Frustrating spins 1/2 on a pair of butterflies linked at the bodies

All 8 sites have spin s = 1/2. H = Σ J Sᵢ·Sⱼ over 12 bonds:
J = 2 on 1–5, 2–6
J = 1 on 1–2, 1–3, 1–4, 5–6, 6–7, 6–8
J = x on 2–3, 2–4, 5–7, 5–8
As x rises from 0, bound the first point x* at which the ground state's total spin changes.

Bounds are rounded outwards (lower ones down, upper ones up), and the intercepts and slopes of the states' lines are rounded up. Percentages come from the printed bounds.

Write H = A + xB. For x ≤ 0, Lieb–Mattis applies to the sublattices {1,6} and {2,3,4,5,7,8}, of spins 2×1/2 = 1 and 6×1/2 = 3, so S = 2. Let E be the lowest energy with S = 2, and F that of the other 4 sectors. Certified diagonalization (<0.1 s) gives, at x = 0:
S | multiplets | energy ≥ | slope ⟨B⟩ ≤
0 | 14 | −3.532 | −0.637
1 | 28 | −3.670 | −0.028
2 | 20 | −3.869 | 0.735
3 | 7 | −1.187 | 0.816
4 | 1 | 2.499 | 1.001

Split B into solvable pieces, with S(…) summing spins:
  S₂·S(3,4) ≥ −(1/2)×(1 + 1) = −1; likewise S₅·S(7,8)
So B ≥ −2×1 = −2. By Weyl, F ≥ −3.67 − 2x while E's state at x = 0 gives E ≤ −3.868 + 0.735x, so x* ≥ 0.198/2.735 ≥ 0.0723.

E and F are concave, so they lie above their chords and below their states' lines ⟨A⟩ + x⟨B⟩. The spin holds while one of E's lines is under F's chords, and has changed once one of F's lines is under E's chords. A coarse scan first finds the spin changed at x = 0.5, so start there.
x = 0.5: E ≥ −3.554 with line −3.794 + 0.482x, and F ≥ −3.961 (S = 0) with line −3.429 − 1.061x.
  −3.868 + 0.735x minus F's chord is −0.198 at 0 and 0.4605 at 0.5, so x* ≥ 0.5×0.198/0.6585 ≥ 0.15.
  −3.429 − 1.061x minus E's chord is 0.44 at 0 and −0.4055 at 0.5, so x* ≤ 0.5×0.44/0.8455 ≤ 0.27.
x = 0.2: E ≥ −3.728 with line −3.86 + 0.663x, and F ≥ −3.697 (S = 1) with line −3.648 − 0.241x.
  [0, 0.2] is safe: at worst, at 0.2, −3.727 < −3.697.
  −3.86 + 0.663x minus F's chord is −0.0304 at 0.2 and 0.4325 at 0.5, so x* ≥ 0.2 + 0.3×0.0304/0.4629 ≥ 0.219.
  −3.648 − 0.241x minus E's chord is 0.0318 at 0.2 and −0.2145 at 0.5, so x* ≤ 0.2 + 0.3×0.0318/0.2463 ≤ 0.239.
x = 0.25: E ≥ −3.6953 with line −3.8553 + 0.6402x, and F ≥ −3.7197 (S = 0) with line −3.5044 − 0.8608x.
  −3.8553 + 0.6402x minus F's chord is −0.03026 at 0.2 and 0.02445 at 0.25, so x* ≥ 0.2 + 0.05×0.03026/0.05471 ≥ 0.2276.
  −3.5044 − 0.8608x minus E's chord is 0.05144 at 0.2 and −0.0243 at 0.25, so x* ≤ 0.2 + 0.05×0.05144/0.07574 ≤ 0.2340.
x = 0.23: E ≥ −3.7082 with line −3.8575 + 0.6496x, and F ≥ −3.7047 (S = 1) with line −3.6417 − 0.2732x.
  [0.2, 0.23] is safe: at worst, at 0.23, −3.708 < −3.705.
  −3.8575 + 0.6496x minus F's chord is −0.003392 at 0.23 and 0.0246 at 0.25, so x* ≥ 0.23 + 0.02×0.003392/0.027992 ≥ 0.2324.
  −3.5044 − 0.8608x minus E's chord is 0.005816 at 0.23 and −0.0243 at 0.25, so x* ≤ 0.23 + 0.02×0.005816/0.030116 ≤ 0.2339.
x = 0.235: E ≥ −3.705 with line −3.857 + 0.6473x, and F ≥ −3.7069 (S = 0) with line −3.5075 − 0.848x.
  −3.857 + 0.6473x minus F's chord is −0.003421 at 0.23 and 0.0020155 at 0.235, so x* ≥ 0.23 + 0.005×0.003421/0.0054365 ≥ 0.2331.

So 0.2331 ≤ x* ≤ 0.2339. The width is 0.34% of the lower end, and Weyl's bound reached 31% of that end. To first order in x, S = 0 would cross at (−3.532 + 3.869)/(0.735 + 0.637) ≈ 0.246. Classical spins start to cant near 0.333. Further diagonalization finds a ground state with S = 0 at x = 0.235, 0.5, 1, 1.5, 2, 3, 5 and 10.